The vertical singlet–triplet gap of OF⁺, by partitioning

OF⁺ has a bond of 1.23 Å, with z pointing from O to F. Ĥ is the Coulomb Hamiltonian of 12 electrons (4 more are frozen) in 8 orbitals: 3σ² 4σ² 5σ² 1π⁴ 2π² of Hartree–Fock (ROHF) in cc-pVTZ, and the virtual combination closest to the STO-3G space. Its rounded integrals define a finite-basis problem, not the continuum one. Energies are in mEh, with totals counted from E(ROHF) = −173.745 Eh. The spin-averaged Fock levels are 3σ −2261 (65% on F), 4σ −1703 (61% on O), 5σ −1240 (53% on O), 1π −1214 (88% on F), 2π −751 (89% on O) and 6σ 0.4 (51% on O). Percentages are uncertified weights of orbitals on atoms and, below, of vectors in excitations i → a of the ROHF determinant (only the largest are listed). The active orbitals are then relaxed to minimize the mean energy of the two states below (CASSCF), and keep their names.

Bound G = E(triplet) − E(singlet) between the lowest states of each spin in these orbitals (labels in C₂v), from growing sets of perturbatively selected configurations. Bounds are rounded outwards. Widths are taken from the printed bounds; other table entries, intermediate steps and diagnostics use unrounded values.

As an exception, the bounds on G come from the printed bounds on the two energies. The Ritz bound U is rounded up.

Each set starts from the heaviest configuration in its spin's lowest state, as found by an untimed diagonalization. The kept configurations give a Ritz bound U, with residual r. Replacing Ĥ's block among the others by anything smaller gives a lower bound, as a small Schur complement. Two choices are a flat floor q, and a scaled diagonal U + κ(D − U), with D each configuration's mean energy. The best q and κ are found from that whole block, and proved by Cholesky factorizations. For small r, the scaled bound is usually about U − e₂/κ, where e₂ = Σr²/(D − U) is the second-order correction.

The singlet (104 ¹A₁ states) starts from another filling of 2π². Left outside is a state that is 79% other fillings of 2π², too low for a useful κ. With a residual norm of 450.16 and q = −28, the flat bound is 46.82 − √(74.82² + 450.16²) ≈ −409.6.
kept | ms | U | ‖r‖ | q | flat bound | e₂ | κ | scaled bound | state that limits κ
1 | 3 | 121.7 | 450 | −28 | −409.6 | – | – | – | 79% other fillings of 2π²
4 | 3 | 58.7 | 358 | 247 | −269.9 | 88.8 | 0.28 | −176.8 | 71% 1π → 2π
7 | 3 | 22.1 | 325 | 320 | −248.4 | 57.6 | 0.39 | −123.4 | 50% 1π → 2π
15 | 3 | −20.2 | 214 | 620 | −139.3 | 19.2 | 0.45 | −103.4 | 45% 1π² → 2π²
27 | 4 | −34.0 | 137 | 640 | −109.5 | 7.04 | 0.59 | −49.9 | 43% 1π 2π → 6σ²
48 | 5 | −39.6 | 66.1 | 641 | −48.3 | 1.40 | 0.65 | −42.1 | 49% 1π 2π → 6σ²
With 27 kept, the scaled bound is 8.8 under the uncertified −41.131, and the flat one 68. Plain U − e₂ is no bound: with 4 kept it gives −30.1, above that −41.131.

The triplet (96 ³A₂ states) starts from ROHF's occupations. Its largest second-order terms are 53.3 (5σ 1π → 2π 6σ), 27.3 (5σ² → 6σ²) and 6.49 (3σ 5σ → 6σ²). With a residual norm of 416.74 and q = 156, the flat bound is 82.91 − √(73.09² + 416.74²) ≈ −340.2.
kept | ms | U | ‖r‖ | q | flat bound | e₂ | κ | scaled bound | state that limits κ
1 | 3 | 9.9 | 417 | 156 | −340.2 | 121 | 0.30 | −237.6 | 85% 1π → 2π
4 | 3 | −11.2 | 366 | 176 | −299.2 | 90.7 | 0.35 | −193.3 | 79% 1π → 2π
8 | 3 | −41.3 | 312 | 263 | −245.1 | 52.7 | 0.46 | −145.3 | 47% 1π² → 2π²
14 | 3 | −71.7 | 246 | 574 | −165.9 | 25.7 | 0.59 | −116.9 | 34% 4σ 1π² → 2π² 6σ
26 | 3 | −84.0 | 173 | 965 | −116.6 | 11.8 | 0.60 | −105.7 | 34% 4σ 1π² → 2π² 6σ
43 | 4 | −93.4 | 64.6 | 972 | −97.7 | 1.51 | 0.66 | −95.8 | 33% 4σ 1π² → 2π² 6σ
With 26 kept, the scaled bound is 11 under the uncertified −94.945, and the flat one 22. Plain U − e₂ is no bound: with 8 kept it gives −94.0, above that −94.945. Ignoring the signs outside the kept 26, as Gershgorin's discs do, would cut κ from 0.60 to −0.03.

Factorizations show that no other symmetry of either spin in this space falls below its bound. Row by row, with the better lower bound, G lies in [−359.3, 419.5], [−252.0, 165.6], [−167.4, 82.1], [−96.7, 31.7], [−71.7, −34.1] and [−56.2, −51.3]. The last is [−1.53, −1.39] eV, with a width of 9.1% of the uncertified |G| = 53.81 mEh. In this space the triplet is lower, as row 5 is the first to show.

Varying O–F, with new orbitals and about 45% kept:
O–F | singlet | energy | triplet | energy | G
1.10 Å | ¹A₁, 91% other fillings of 2π² | [−12.0, −10.7] | ³A₂, 94% ROHF's occupations | [−66.2, −63.6] | [−55.5, −51.6]
1.23 Å | ¹A₁, 82% other fillings of 2π² | [−42.1, −39.6] | ³A₂, 89% ROHF's occupations | [−95.8, −93.4] | [−56.2, −51.3]
1.40 Å | ¹A₁, 64% other fillings of 2π² | [−26.0, −23.4] | ³A₂, 81% ROHF's occupations | [−156.5, −77.8] | [−133.1, −51.8]
1.70 Å | ¹A₁, 42% other fillings of 2π² | [−275.0, 40.7] | ³A₂, 73% ROHF's occupations | [−39.7, −31.9] | [−80.4, 243.1]
2.00 Å | ¹A₁, 31% other fillings of 2π² | [−245.6, 93.2] | ³A₂, 52% ROHF's occupations | [−19.6, −18.2] | [−112.8, 227.4]